Density-matrix bounds for HSiN as the orbital space grows

The model geometry is linear, with these bond lengths in Å: Si–N 1.56; Si–H 1.49. H(M) is the Coulomb Hamiltonian of 10 electrons in the 5 highest filled orbitals of restricted Hartree–Fock/cc-pVDZ and the first M − 5 of their MP2 natural virtual orbitals, with 6 inner orbitals (4 a₁, 1 b₁, 1 b₂) kept full. This finite model is defined by its integrals in double precision, and its lower bounds say nothing about the continuum.

Orbitals (C2v labels; main atomic weights; outer means beyond the valence shells):
1 (a₁): σ(Si–N); N 2s 67%, Si 3s 16%
2 (a₁): σ(Si–H); H 1s 41%, Si 3s 29%
3 (a₁): σ(Si–N); N 2p 64%, N 2s 15%
4 (b₁), 5 (b₂): π(Si–N); N 2p 60%, Si 3p 39%
6 (b₁), 7 (b₂): π*(Si–N); Si 3p 59%, N 2p 39%
8 (a₁): σ*(Si–N, Si–H); Si 3s 44%, N 2p 24%, non-valence 10%
9 (a₁): partly outer N sσ
10 (a₁): partly outer σ

E(M) is its lowest singlet eigenvalue, in millihartree (mEh) from the Hartree–Fock determinant Φ, at −343.7990 hartree. How tight are the lower bounds at M = 7, 8, 9 and 10, and does a bound for one space hold in the next?

Energy bounds are rounded outwards (lower ones down, upper ones up), and the tabulated MP2, CCSD and CCSD(T) energies towards E. The gaps and percentages that follow come from the printed numbers.

⟨H⟩ is linear in the one- and two-electron density matrices (the moments), so its minimum under conditions that every state obeys is a lower bound, here certified in interval arithmetic. The minimizing moments are called the optimum. With annihilators a, occupations n = a†a and their total N, ⟨B†B⟩ ≥ 0 for any linear combination B of monomials aa (D), a†a† (Q) or a†a (G). For aaa (T1) or a†aa (T2), the three-electron terms cancel in ⟨B†B + BB†⟩ ≥ 0. The moments are spin-invariant, and obey the sum rules ⟨X(N − 10)⟩ = ⟨XS_z⟩ = 0 for X = 1 or a†a.

The MP2 occupations of orbitals 6 to 10 are 0.095, 0.095, 0.067, 0.014, 0.0082. Full CI gives the trial states Ψ, which are numerically exact.
M | determinants | totally symmetric singlet functions | distinct moments | E ≤
7 | C(7,5)² = 441 | 60 | 209 | −86.656
8 | C(8,5)² = 3,136 | 328 | 352 | −141.292
9 | C(9,5)² = 15,876 | 1,436 | 570 | −162.186
10 | C(10,5)² = 63,504 | 5,180 | 890 | −176.540

Lower bounds, each with its gap over the correlation energy −E(M) and its seconds:
M | DQ | DQG | DQG+T1 | DQG+T1+T2
7 | −310 (258%, 0.03) | −90.46 (4.4%, 0.06) | −89.62 (3.4%, 0.1) | −87.716 (1.2%, 0.6)
8 | −865 (512%, 0.05) | −151.80 (7.4%, 0.09) | −149.00 (5.5%, 0.2) | −142.699 (1.0%, 1.4)
9 | −1208 (645%, 0.1) | −180.52 (11%, 0.2) | −173.05 (6.7%, 0.5) | −163.712 (0.94%, 3.8)
10 | −2295 (1200%, 0.5) | −205.2 (16%, 0.5) | −191.63 (8.5%, 1.3) | −178.410 (1.1%, 10)

At M = 7 (moments are uncertified), the DQG optimum violates T1, for example on orbitals 5 [π(Si–N)] and 6, 7 [π*(Si–N)]. Take B₁ = a₇↑a₆↑a₅↓ and B₂ = a₇↑a₆↓a₅↑ (braces are anticommutators).
rounded mean of | Ψ | DQG
{B₁†, B₁} = n₅↓n₆↑n₇↑ + (1−n₅↓)(1−n₆↑)(1−n₇↑) = 1 − n₅↓ − n₆↑ − n₇↑ + n₅↓n₆↑ + n₅↓n₇↑ + n₆↑n₇↑ | 0.0080 | 0.0077
{B₂†, B₂} = n₅↑n₆↓n₇↑ + (1−n₅↑)(1−n₆↓)(1−n₇↑) | 0.0029 | 0.0037
{B₁†, B₂} = [n₇↑ + (1−n₇↑)]a†₅↓a†₆↑a₆↓a₅↑ = a†₅↓a†₆↑a₆↓a₅↑ | 0.0047 | 0.0066
In the last column the cross term's size exceeds the Cauchy–Schwarz limit √(0.0077×0.0037) = 0.0053. For B = B₁ − B₂, ⟨B†B + BB†⟩ = 0.0077 + 0.0037 − 2×0.0066 = −0.0018, against 0.0015 in Ψ. Alone, this 2×2 block gains next to nothing.

At M = 7, the DQG optimum violates T2, for example on orbitals 4, 5 [π(Si–N)] and 7 [π*(Si–N)]. Take B₁ = a†₄↓a₇↓a₅↑ and B₂ = a†₄↑a₇↑a₅↑.
rounded mean of | Ψ | DQG
{B₁†, B₁} = (1−n₄↓)n₅↑n₇↓ + n₄↓(1−n₅↑)(1−n₇↓) = n₄↓ − n₄↓n₅↑ − n₄↓n₇↓ + n₅↑n₇↓ | 0.0085 | 0.0065
{B₂†, B₂} = (1−n₄↑)n₅↑n₇↑ + n₄↑(1−n₅↑)(1−n₇↑) | 0.0034 | 0.0025
{B₁†, B₂} = −[n₅↑ + (1−n₅↑)]a†₄↑a†₇↓a₇↑a₄↓ = −a†₄↑a†₇↓a₇↑a₄↓ | −0.0047 | −0.0066
In the last column the cross term's size exceeds the Cauchy–Schwarz limit √(0.0065×0.0025) = 0.0040. For B = B₁ + B₂, ⟨B†B + BB†⟩ = 0.0065 + 0.0025 − 2×0.0066 = −0.0042, against 0.0025 in Ψ. Alone, this 2×2 block gives E ≥ −90.39, closing 1.8% of the gap.

At M = 8, the DQG optimum violates T1, for example on orbitals 2 [σ(Si–H)], 3 [σ(Si–N)], 4 [π(Si–N)] and 6 [π*(Si–N)]. Take B₁ = a₆↑a₂↓a₂↑, B₂ = a₆↑a₃↓a₃↑ and B₃ = a₆↑a₄↓a₄↑.
rounded mean of | Ψ | DQG
{B₁†, B₁} = n₂↑n₂↓n₆↑ + (1−n₂↑)(1−n₂↓)(1−n₆↑) = 1 − n₂↑ − n₂↓ − n₆↑ + n₂↑n₂↓ + n₂↑n₆↑ + n₂↓n₆↑ | 0.04456 | 0.04824
{B₂†, B₂} = n₃↑n₃↓n₆↑ + (1−n₃↑)(1−n₃↓)(1−n₆↑) | 0.04054 | 0.04327
{B₃†, B₃} = n₄↑n₄↓n₆↑ + (1−n₄↑)(1−n₄↓)(1−n₆↑) | 0.00319 | 0.00132
{B₁†, B₂} = [n₆↑ + (1−n₆↑)]a†₂↑a†₂↓a₃↓a₃↑ = a†₂↑a†₂↓a₃↓a₃↑ | 0.00322 | 0.00563
{B₁†, B₃} = [n₆↑ + (1−n₆↑)]a†₂↑a†₂↓a₄↓a₄↑ = a†₂↑a†₂↓a₄↓a₄↑ | 0.00350 | 0.00648
{B₂†, B₃} = [n₆↑ + (1−n₆↑)]a†₃↑a†₃↓a₄↓a₄↑ = a†₃↑a†₃↓a₄↓a₄↑ | 0.00616 | 0.00701
For B = B₁ + B₂ − 6B₃, the last column gives ⟨B†B + BB†⟩ = 0.04824 + 0.04327 + 36×0.00132 + 2×0.00563 − 12×0.00648 − 12×0.00701 = −0.01159, against 0.09046 in Ψ. Alone, this 3×3 block gains next to nothing.

At M = 8, the DQG optimum violates T2, for example on orbitals 2 [σ(Si–H)], 4, 5 [π(Si–N)] and 6, 7 [π*(Si–N)]. Take B₁ = a†₆↓a₅↑a₂↑, B₂ = a†₂↓a₇↑a₄↑ and B₃ = a†₄↓a₇↑a₂↑, with {B₁†, B₂} = 0.
rounded mean of | Ψ | DQG
{B₁†, B₁} = n₂↑n₅↑(1−n₆↓) + (1−n₂↑)(1−n₅↑)n₆↓ = n₆↓ + n₂↑n₅↑ − n₂↑n₆↓ − n₅↑n₆↓ | 0.9203 | 0.9119
{B₂†, B₂} = (1−n₂↓)n₄↑n₇↑ + n₂↓(1−n₄↑)(1−n₇↑) | 0.0363 | 0.0440
{B₃†, B₃} = n₂↑(1−n₄↓)n₇↑ + (1−n₂↑)n₄↓(1−n₇↑) | 0.0127 | 0.0107
{B₁†, B₃} = −[n₂↑ + (1−n₂↑)]a†₄↓a†₅↑a₇↑a₆↓ = −a†₄↓a†₅↑a₇↑a₆↓ | 0.0889 | 0.1003
{B₂†, B₃} = −[n₇↑ + (1−n₇↑)]a†₄↑a†₄↓a₂↓a₂↑ = −a†₄↑a†₄↓a₂↓a₂↑ | −0.0035 | −0.0065
For B = B₁ − B₂ − 8B₃, the last column gives ⟨B†B + BB†⟩ = 0.9119 + 0.0440 + 64×0.0107 − 16×0.1003 − 16×0.0065 = −0.0681, against 0.2910 in Ψ. Alone, this 3×3 block gains next to nothing.

The best bounds enclose the fall in E at each step. The last two columns name the first trial state that lies below the smaller space's lower bound.
step | at least | at most | undercuts DQG | undercuts DQ
7 → 8 | −87.716 − (−141.292) = 53.576 | −86.656 − (−142.699) = 56.043 | M = 8 | none here
8 → 9 | −142.699 − (−162.186) = 19.487 | −141.292 − (−163.712) = 22.42 | M = 9 | none here
9 → 10 | −163.712 − (−176.540) = 12.828 | −162.186 − (−178.410) = 16.224 | none here | none here
So a bound does not carry over: the best one for M = 7, 8 or 9 is provably false in the next space.

Floating-point approximations, and the side of E(M) on which the bounds put them:
M | MP2 | CCSD | CCSD(T)
7 | −76.2 above | −84.82 above | −85.32 above
8 | −147.1 below | −137.3 above | −138.6 above
9 | −174.4 below | −157.9 above | −159.4 above
10 | −183.7 below | −171.2 above | −173.6 above
With all 26 virtual orbitals, MP2 gives −300.7.